Vibrational levels v = 0 to 3 of ⁸⁵Rb⁸⁰Se

The ²Π state of ⁸⁵Rb⁸⁰Se, not rotating and with electron spin ignored, is modelled in cm⁻¹ on the whole line by

H = −0.4095 d²/dx² + V, V = 13620y² − 500y³ + 900y⁴ + 1200y⁵ + 1600y⁶, y = 1 − e⁻ˣ < 1.

Here x = 1(r − 3.147) for a bond length r in Å, and the reduced mass 41.169 u gives the kinetic coefficient K = 0.4095. V was fitted to CCSD(T)/def2-TZVPP energies from 2.88 to 3.56 Å (rms error 0.1 cm⁻¹ about its unrounded minimum) and made to keep a single well outside that range; the rounded numbers define H.

Enclose the eigenvalues E₀ < … < E₃. Could a single Morse curve have these 4 levels? All claims are about this model, not about experiment.

Bounds, including derived ones and any figure marked "at least", are rounded outwards (lower ones down, upper ones up). Unless stated otherwise, widths and differences come from the printed numbers.

A lower bound on E₃ from a trial function needs one on E₄ first. The Morse curve M = 13600(y − 0.0003)² − 1 lies under V, since V − M ≈ 0.9988 + 8.16y + 20y² − 500y³ + 900y⁴ + 1200y⁵ + 1600y⁶ is never negative for y ≤ 1 (Sturm's theorem). Its levels, 149.2094(v + ½) − 0.4095(v + ½)² − 1, are lower bounds by the min–max principle: E₀ ≥ 73.5, E₁ ≥ 221.8, E₂ ≥ 369.4, E₃ ≥ 516.2 and E₄ ≥ 662.1.

As trial functions take φ_v = exp(−(182.03 − v)x − 182.6e⁻ˣ) L_v^(364.06 − 2v)(365.2e⁻ˣ), with L a Laguerre polynomial. They are the eigenfunctions of a Morse curve close to 13654(y − 0.000383)², and their mean energies ε and variances σ² are rational. Kato's inequalities, ε − σ²/(β − ε) ≤ E_v ≤ ε + σ²/(ε − α) for E_(v−1) ≤ α < ε < β ≤ E_(v+1), pass each level's best bound so far to its neighbour. Going down, the first step is 518.030940 − 0.76771/(662.1 − 518.030940) for E₃. Going up from E₀ ≤ 74.59688, the first step is 223.178888 + 0.25901/148.582008 for E₁.

v | ε | σ² | lower | upper
0 | 74.596878 | 0.1466 | 74.59589 | 74.59688
1 | 223.178888 | 0.25901 | 223.17713 | 223.18064
2 | 370.988083 | 0.31880 | 370.98591 | 370.99025
3 | 518.030940 | 0.76771 | 518.02561 | 518.03617

Lehmann's method uses all functions at once: if (H − λ)(H − 662.1) is negative on a j-dimensional space, at least j levels lie between λ and 662.1, and as at most 4 lie below that, E_(4−j) > λ. Take exp(−(179.03 + k)x − 182.6e⁻ˣ) for k = 0, …, N − 1, which span φ₀ to φ₃ at N = 4. With Ritz values from above, the widths, in parts per million of the fundamental (148.6 cm⁻¹), are as follows. The first row is the table above, and the others are taken before rounding. Only the first row's time includes optimizing the exponents.

functions | E₀ | E₁ | E₂ | E₃ | time
one each | 6.7 | 24 | 29 | 71 | 400 ms
N = 4 | 0.080 | 1.6 | 6.1 | 34 | 7 ms
N = 8 | <0.001 | <0.001 | <0.001 | 0.15 | 10 ms
N = 12 | <0.001 | <0.001 | <0.001 | <0.001 | 10 ms

Combining the same 4 functions divides the width by 84 for E₀, and by 2.1 for E₃. For v = 1, ε is provably below E_v (by 0.00024), so the mean alone would have been a false upper bound. The best of these enclosures for ⁸⁵Rb⁸⁰Se, rounded outwards, are:

v | E_v | E_v − 2E_(v−1) + E_(v−2)
0 | [74.59605, 74.59606] | –
1 | [223.17913, 223.17914] | –
2 | [370.98773, 370.98774] | [−0.77450, −0.77446]
3 | [518.02868, 518.02869] | [−0.76767, −0.76763]

A Morse spectrum has equal second differences, so these levels are not one. Extrapolating it from the lowest three gives 3E₂ − 3E₁ + E₀ for v = 3. That lies in [518.02182, 518.02189], and is too low by at least 0.0067 cm⁻¹.

Gaps and ratios use the printed bounds unless stated. Intermediate decimals and uncertified values are each rounded from full precision.